The Jordan–Wigner solution of the XY model on an open chain of six sites

Each site has a spin ½ with Pauli matrices X, Y, Z, and a string is a product of these. Enclose the lowest eigenvalue E₀ of
  (a) H = −X₁X₂ − X₂X₃ − X₃X₄ − X₄X₅ − X₅X₆ − Y₁Y₂ − Y₂Y₃ − Y₃Y₄ − Y₄Y₅ − Y₅Y₆
  (b) H = X₁X₂ − 3X₂X₃ + X₃X₄ − 3X₄X₅ + X₅X₆ − Y₁Y₂ + Y₂Y₃ − 3Y₃Y₄ + Y₄Y₅ − Y₅Y₆
  (c) H = −3X₁X₂ + X₂X₃ − 3X₃X₄ − 3X₄X₅ − 2X₅X₆ + Y₁Y₂ + 2Y₂Y₃ + 2Y₃Y₄ − Y₄Y₅ − Y₅Y₆
  (d) H = −X₁X₂ − X₂X₃ − 2X₃X₄ − X₄X₅ − X₅X₆ + Y₁Y₂ − Y₂Y₃ − Y₃Y₄ − Y₄Y₅ + Y₅Y₆

Bounds, including intermediate ones, are rounded outwards (lower ones down, upper ones up). Percentages come from the rounded numbers as printed.

(a) Let aⱼ = Z₁⋯Zⱼ₋₁Xⱼ and bⱼ = Z₁⋯Zⱼ₋₁Yⱼ, which all anticommute and square to 1. Then X₁X₂ = ia₂b₁, X₂X₃ = ia₃b₂, X₃X₄ = ia₄b₃, X₄X₅ = ia₅b₄, X₅X₆ = ia₆b₅, Y₁Y₂ = ia₁b₂, Y₂Y₃ = ia₂b₃, Y₃Y₄ = ia₃b₄, Y₄Y₅ = ia₄b₅, Y₅Y₆ = ia₅b₆. So H = Σ Mⱼₖ iaⱼbₖ. Rotating the a's and the b's separately makes M diagonal, so the levels are Σ ±ε over its singular values ε.

Here M = [[0, −1, 0, 0, 0, 0], [−1, 0, −1, 0, 0, 0], [0, −1, 0, −1, 0, 0], [0, 0, −1, 0, −1, 0], [0, 0, 0, −1, 0, −1], [0, 0, 0, 0, −1, 0]] and MMᵀ = [[1, 0, 1, 0, 0, 0], [0, 2, 0, 1, 0, 0], [1, 0, 2, 0, 1, 0], [0, 1, 0, 2, 0, 1], [0, 0, 1, 0, 2, 0], [0, 0, 0, 1, 0, 1]], with characteristic polynomial x⁶ − 10x⁵ + 37x⁴ − 62x³ + 46x² − 12x + 1 = (x³ − 5x² + 6x − 1)². Its roots x = ε² give
  0.44 < ε < 0.45, twice, where x³ − 5x² + 6x − 1 goes from about −0.019 to 0.018
  1.24 < ε < 1.25, twice, where it goes from about 0.040 to −0.017
  1.8 < ε < 1.81, twice, where it goes from about −0.036 to 0.15
The lowest level is at least −0.45 − 0.45 − 1.25 − 1.25 − 1.81 − 1.81 = −7.02 and at most −6.960.

So −7.020 ≤ E₀ ≤ −6.960, and the gap 2ε to the next level is at least 0.88. The term-by-term bound, −10, is 42% deeper than this lower bound.

(b) Here M = [[0, −1, 0, 0, 0, 0], [1, 0, 1, 0, 0, 0], [0, −3, 0, −3, 0, 0], [0, 0, 1, 0, 1, 0], [0, 0, 0, −3, 0, −1], [0, 0, 0, 0, 1, 0]] and MMᵀ = [[1, 0, 3, 0, 0, 0], [0, 2, 0, 1, 0, 0], [3, 0, 18, 0, 9, 0], [0, 1, 0, 2, 0, 1], [0, 0, 9, 0, 10, 0], [0, 0, 0, 1, 0, 1]], with characteristic polynomial x⁶ − 34x⁵ + 269x⁴ − 774x³ + 782x² − 172x + 9 = (x³ − 29x² + 118x − 9)(x³ − 5x² + 6x − 1). Its roots x = ε² give
  0.27 < ε < 0.28, where x³ − 29x² + 118x − 9 goes from about −0.55 to 0.073
  2.19 < ε < 2.2, where it goes from about 0.19 to −3.8
  4.91 < ε < 4.92, where it goes from about −7.4 to 39
  0.44 < ε < 0.45, where x³ − 5x² + 6x − 1 goes from about −0.019 to 0.018
  1.24 < ε < 1.25, where it goes from about 0.040 to −0.017
  1.8 < ε < 1.81, where it goes from about −0.036 to 0.15
The lowest level is at least −0.28 − 0.45 − 1.25 − 1.81 − 2.2 − 4.92 = −10.91 and at most −10.850.

So −10.910 ≤ E₀ ≤ −10.850, and the gap 2ε to the next level is at least 0.54. The term-by-term bound, −16, is 47% deeper than this lower bound.

(c) Here M = [[0, 1, 0, 0, 0, 0], [−3, 0, 2, 0, 0, 0], [0, 1, 0, 2, 0, 0], [0, 0, −3, 0, −1, 0], [0, 0, 0, −3, 0, −1], [0, 0, 0, 0, −2, 0]] and MMᵀ = [[1, 0, 1, 0, 0, 0], [0, 13, 0, −6, 0, 0], [1, 0, 5, 0, −6, 0], [0, −6, 0, 10, 0, 2], [0, 0, −6, 0, 10, 0], [0, 0, 0, 2, 0, 4]], with characteristic polynomial x⁶ − 43x⁵ + 642x⁴ − 3996x³ + 10388x² − 9800x + 1296 = (x³ − 27x² + 182x − 324)(x³ − 16x² + 28x − 4). Its roots x = ε² give
  1.69 < ε < 1.7, where x³ − 27x² + 182x − 324 goes from about −1.1 to 0.61
  2.51 < ε < 2.52, where it goes from about 1.0 to −0.98
  4.21 < ε < 4.22, where it goes from about −12 to 2.1
  0.39 < ε < 0.4, where x³ − 16x² + 28x − 4 goes from about −0.11 to 0.074
  1.34 < ε < 1.35, where it goes from about 0.48 to −0.061
  3.74 < ε < 3.75, where it goes from about −6.1 to 6.6
The lowest level is at least −0.4 − 1.35 − 1.7 − 2.52 − 3.75 − 4.22 = −13.94 and at most −13.880.

So −13.940 ≤ E₀ ≤ −13.880, and the gap 2ε to the next level is at least 0.78. The term-by-term bound, −19, is 36% deeper than this lower bound.

(d) Here M = [[0, 1, 0, 0, 0, 0], [−1, 0, −1, 0, 0, 0], [0, −1, 0, −1, 0, 0], [0, 0, −2, 0, −1, 0], [0, 0, 0, −1, 0, 1], [0, 0, 0, 0, −1, 0]] and MMᵀ = [[1, 0, −1, 0, 0, 0], [0, 2, 0, 2, 0, 0], [−1, 0, 2, 0, 1, 0], [0, 2, 0, 5, 0, 1], [0, 0, 1, 0, 2, 0], [0, 0, 0, 1, 0, 1]], with characteristic polynomial x⁶ − 13x⁵ + 58x⁴ − 113x³ + 100x² − 36x + 4 = (x³ − 8x² + 12x − 4)(x³ − 5x² + 6x − 1). Its roots x = ε² give
  0.68 < ε < 0.69, where x³ − 8x² + 12x − 4 goes from about −0.063 to 0.0077
  1.17 < ε < 1.18, where it goes from about 0.00087 to −0.10
  2.48 < ε < 2.49, where it goes from about −0.16 to 1.2
  0.44 < ε < 0.45, where x³ − 5x² + 6x − 1 goes from about −0.019 to 0.018
  1.24 < ε < 1.25, where it goes from about 0.040 to −0.017
  1.8 < ε < 1.81, where it goes from about −0.036 to 0.15
The lowest level is at least −0.45 − 0.69 − 1.18 − 1.25 − 1.81 − 2.49 = −7.87 and at most −7.810.

So −7.870 ≤ E₀ ≤ −7.810, and the gap 2ε to the next level is at least 0.88. The term-by-term bound, −11, is 40% deeper than this lower bound.